The low levels of Li₂H₄⁹⁺ as an evenly spaced chain

Nuclei 1–6, of charges 1, 3, 1, 1, 3, 1, are fixed on the z axis at 0, 0.6, 1.2, 1.8, 2.4 and 3. An electron in ℝ³, at distances r₁, …, r₆ from them, has H = −½Δ − 1/r₁ − 3/r₂ − 1/r₃ − 1/r₄ − 3/r₅ − 1/r₆ in atomic units. Which levels lie below −4.5, and in what order?

Bounds are rounded outwards (lower ones down, upper ones up). Gaps come from the printed bounds.

The point group D∞h makes the sites within {1,6}, {2,5} and {3,4} equivalent. Sectors with axial angular momentum 0, 1, 2 are σ, π, δ, and g or u is the parity; πu and πg are 2-fold. The second level of σg is called 2σg. One s orbital on each of the 6 sites spans 3×σg and 3×σu, and the 18 p orbitals span 3×σg, 3×σu, 3×πu and 3×πg.

The table gives the distances Rᵢⱼ and, from their unrounded values, the potential of the other charges Zⱼ and ⟨H⟩ (rounded up) in each nucleus's own 1s orbital.
site | to 1 | to 2 | to 3 | to 4 | to 5 | to 6 | Σ Zⱼ/Rᵢⱼ | 1s energy
1 | 0 | 0.6 | 1.2 | 1.8 | 2.4 | 3 | 7.97 | −5.81
2 | 0.6 | 0 | 0.6 | 1.2 | 1.8 | 2.4 | 6.25 | −10.4
3 | 1.2 | 0.6 | 0 | 0.6 | 1.2 | 1.8 | 10.6 | −7.13

By Birman–Schwinger, the levels below −(3)²/2 are as many as the eigenvalues above 3 of Σ ZᵢPᵢₙ/n, where Zᵢ is site i's charge and Pᵢₙ projects on its shell n of Sturmians (hydrogen orbitals with exponent 3) in the inner product of −½Δ + 4.5. Past shell N, replacing 1/n by 0 can only lower that count, and by 1/(N+1) only raise it. The larger count is finite once 10/(N+1) < 3, from N = 3 on. Interval arithmetic gives these numbers of levels in each sector, and of states in all:
N | σg | σu | πu | πg | others | states | time
2 | ≥1 | ≥1 | ≥0 | ≥0 | ≥0 | ≥2 | 30 ms
3 | 2–4 | 1–4 | 0–2 | 0–1 | 0 | 3–14 | 70 ms
4 | 2–4 | 1–3 | 1 | 0–1 | 0 | 5–11 | 90 ms
6 | 3 | 2 | 1 | 1 | 0 | 9 | 0.1 s
Once angular momentum 3 has no level, the centrifugal term empties all higher ones. So exactly 9 states, not counting spin, lie below −4.5.

Moving the exponent from 3 until a count changes encloses each level E.
level | N=4 (0.3 s) | N=8 (0.3 s) | N=20 (2.5 s) | functions | last gap/(−E)
1σg | [−11.9, −9.6] | [−11.06, −10.73] | [−10.951, −10.926] | 630 | 0.2%
2σg | [−7.98, −5.57] | [−7.4, −7.1] | [−7.313, −7.296] | 630 | 0.2%
3σg | [−5.80, −4.11] | [−5.03, −4.77] | [−4.933, −4.913] | 630 | 0.4%
1σu | [−11.6, −8.6] | [−10.62, −10.17] | [−10.475, −10.441] | 630 | 0.3%
2σu | [−6.07, −3.33] | [−5.26, −4.97] | [−5.1832, −5.1741] | 630 | 0.2%
1πu | [−6.10, −5.29] | [−5.914, −5.870] | [−5.90448, −5.90360] | 570 | 0.01%
1πg | [−5.32, −3.60] | [−4.91, −4.80] | [−4.8857, −4.8834] | 570 | 0.05%
Of 17 pairs of levels in different sectors, these columns order 8, 15 and 17. N = 20 proves 1σg < 1σu < 2σg < 1πu < 2σu < 3σg < 1πg.

The first excitation, to 1σu, costs between 0.451 and 0.510.

With all lengths times 0.5, N = 20 gives 1σg in [−16.8055, −16.7982], 1σu in [−13.745, −13.730], 2σg in [−7.8001, −7.7956], 1πu in [−8.20920, −8.20879], 2σu in [−5.6523, −5.6424], 3σg in [−6.3902, −6.3813] and 1πg in [−5.57665, −5.57582]. So on the way 2σg crosses 1πu and 2σu crosses 3σg.